Frustration among nine commuting Pauli strings on five qubits

Each site has a spin ½ with Pauli matrices X, Y, Z, and a string is a product of these. Using the relations among its commuting terms, find the lowest eigenvalue E₀ of
  (a) H = −Y₁X₄ + Y₁X₅ + Y₂Y₃ − X₄X₅ − Y₁X₂X₃ + Y₁Z₂Z₃ − X₂X₃X₄ − X₂X₃X₅ + X₁Y₂Z₄Z₅
  (b) H = −X₁Z₄ + 2X₁X₅ + 2Y₂Y₃ − 2Z₄X₅ − 2Z₂Z₃Z₄ − 2Z₁Y₃X₄Y₅ − Z₁Y₃Y₄Z₅ + Y₁Y₃Y₄Y₅ + Y₂Y₃Z₄X₅
  (c) H = 4X₁X₄ + 5X₁Z₅ + 4Y₂Y₃ − 5X₄Z₅ − 5X₁X₂X₃ − 4X₁Z₂Z₃ − 3Z₂Z₃X₄ − 2X₂X₃Z₅ − 4Z₁Y₂Y₄X₅
  (d) H = Z₁Z₄ − Z₁X₅ + Z₄X₅ + Z₁Z₂Z₃ − Z₁Y₂X₃ − Z₂Z₃Z₄ − Z₂Z₃X₅ + Y₂X₃X₅ + X₁X₂Y₄Z₅

(a) Give each string the sign that H favours: g₁ = Y₁X₄, g₂ = −Y₁X₅, g₃ = −Y₂Y₃, g₄ = X₄X₅, g₅ = Y₁X₂X₃, g₆ = −Y₁Z₂Z₃, g₇ = X₂X₃X₄, g₈ = X₂X₃X₅, g₉ = −X₁Y₂Z₄Z₅. With the projectors uₖ = (1 − gₖ)/2,
  H = −9 + 2u₁ + 2u₂ + 2u₃ + 2u₄ + 2u₅ + 2u₆ + 2u₇ + 2u₈ + 2u₉.

Where a product is −1, at least one factor is −1. Among the frustrated products are
  g₁g₂g₄ = (−X₄X₅)(X₄X₅) = −1, so u₁ + u₂ + u₄ ≥ 1
  g₃g₅g₆ = (Y₁Z₂Z₃)(−Y₁Z₂Z₃) = −1, so u₃ + u₅ + u₆ ≥ 1
With weights 2 and 2 they add up to 2u₁ + 2u₂ + 2u₃ + 2u₄ + 2u₅ + 2u₆ ≥ 4. No coefficient exceeds H's, so E₀ ≥ −9 + 4 = −5.

The strings g₁, g₂, g₃, g₅ and g₉ are independent, so some state has g₁ = g₃ = g₅ = g₉ = 1, g₂ = −1. In it
  g₄ = −g₁g₂ = 1
  g₆ = −g₃g₅ = −1
  g₇ = g₁g₅ = 1
  g₈ = −g₂g₅ = 1
It pays for g₂ and g₆, and has energy −9 + 2 + 2 = −5. The bounds meet, so E₀ = −5.

(b) Let g₁ = X₁Z₄, g₂ = −X₁X₅, g₃ = −Y₂Y₃, g₄ = Z₄X₅, g₅ = Z₂Z₃Z₄, g₆ = Z₁Y₃X₄Y₅, g₇ = Z₁Y₃Y₄Z₅, g₈ = −Y₁Y₃Y₄Y₅, g₉ = −Y₂Y₃Z₄X₅. Then
  H = −14 + 2u₁ + 4u₂ + 4u₃ + 4u₄ + 4u₅ + 4u₆ + 2u₇ + 2u₈ + 2u₉.

Among the frustrated products are
  g₁g₂g₄ = (−Z₄X₅)(Z₄X₅) = −1, so u₁ + u₂ + u₄ ≥ 1
  g₂g₇g₈ = (Y₁Y₃Y₄Y₅)(−Y₁Y₃Y₄Y₅) = −1, so u₂ + u₇ + u₈ ≥ 1
With weights 2 and 2 they add up to 2u₁ + 4u₂ + 2u₄ + 2u₇ + 2u₈ ≥ 4, so E₀ ≥ −14 + 4 = −10.

The strings g₁, g₂, g₃, g₅ and g₆ are independent, so some state has g₁ = −1, g₂ = g₃ = g₅ = g₆ = 1. In it
  g₄ = −g₁g₂ = 1
  g₇ = g₁g₂g₆ = −1
  g₈ = −g₁g₆ = 1
  g₉ = −g₁g₂g₃ = 1
It pays for g₁ and g₇, and has energy −14 + 2 + 2 = −10. The bounds meet, so E₀ = −10.

(c) Let g₁ = −X₁X₄, g₂ = −X₁Z₅, g₃ = −Y₂Y₃, g₄ = X₄Z₅, g₅ = X₁X₂X₃, g₆ = X₁Z₂Z₃, g₇ = Z₂Z₃X₄, g₈ = X₂X₃Z₅, g₉ = Z₁Y₂Y₄X₅. Then
  H = −36 + 8u₁ + 10u₂ + 8u₃ + 10u₄ + 10u₅ + 8u₆ + 6u₇ + 4u₈ + 8u₉.

Among the frustrated products are
  g₁g₆g₇ = (−Z₂Z₃X₄)(Z₂Z₃X₄) = −1, so u₁ + u₆ + u₇ ≥ 1
  g₂g₅g₈ = (−X₂X₃Z₅)(X₂X₃Z₅) = −1, so u₂ + u₅ + u₈ ≥ 1
With weights 6 and 4 they add up to 6u₁ + 4u₂ + 4u₅ + 6u₆ + 6u₇ + 4u₈ ≥ 10, so E₀ ≥ −36 + 10 = −26.

The strings g₁, g₂, g₃, g₅ and g₉ are independent, so some state has g₁ = g₂ = g₃ = g₅ = g₉ = 1. In it
  g₄ = g₁g₂ = 1
  g₆ = g₃g₅ = 1
  g₇ = −g₁g₃g₅ = −1
  g₈ = −g₂g₅ = −1
It pays for g₇ and g₈, and has energy −36 + 6 + 4 = −26. The bounds meet, so E₀ = −26.

(d) Let g₁ = −Z₁Z₄, g₂ = Z₁X₅, g₃ = −Z₄X₅, g₄ = −Z₁Z₂Z₃, g₅ = Z₁Y₂X₃, g₆ = Z₂Z₃Z₄, g₇ = Z₂Z₃X₅, g₈ = −Y₂X₃X₅, g₉ = −X₁X₂Y₄Z₅. Then
  H = −9 + 2u₁ + 2u₂ + 2u₃ + 2u₄ + 2u₅ + 2u₆ + 2u₇ + 2u₈ + 2u₉.

Among the frustrated products are
  g₂g₅g₈ = (Y₂X₃X₅)(−Y₂X₃X₅) = −1, so u₂ + u₅ + u₈ ≥ 1
  g₃g₆g₇ = (−Z₂Z₃X₅)(Z₂Z₃X₅) = −1, so u₃ + u₆ + u₇ ≥ 1
With weights 2 and 2 they add up to 2u₂ + 2u₃ + 2u₅ + 2u₆ + 2u₇ + 2u₈ ≥ 4, so E₀ ≥ −9 + 4 = −5.

The strings g₁, g₂, g₄, g₅ and g₉ are independent, so some state has g₁ = g₂ = g₄ = g₅ = g₉ = 1. In it
  g₃ = g₁g₂ = 1
  g₆ = g₁g₄ = 1
  g₇ = −g₂g₄ = −1
  g₈ = −g₂g₅ = −1
It pays for g₇ and g₈, and has energy −9 + 2 + 2 = −5. The bounds meet, so E₀ = −5.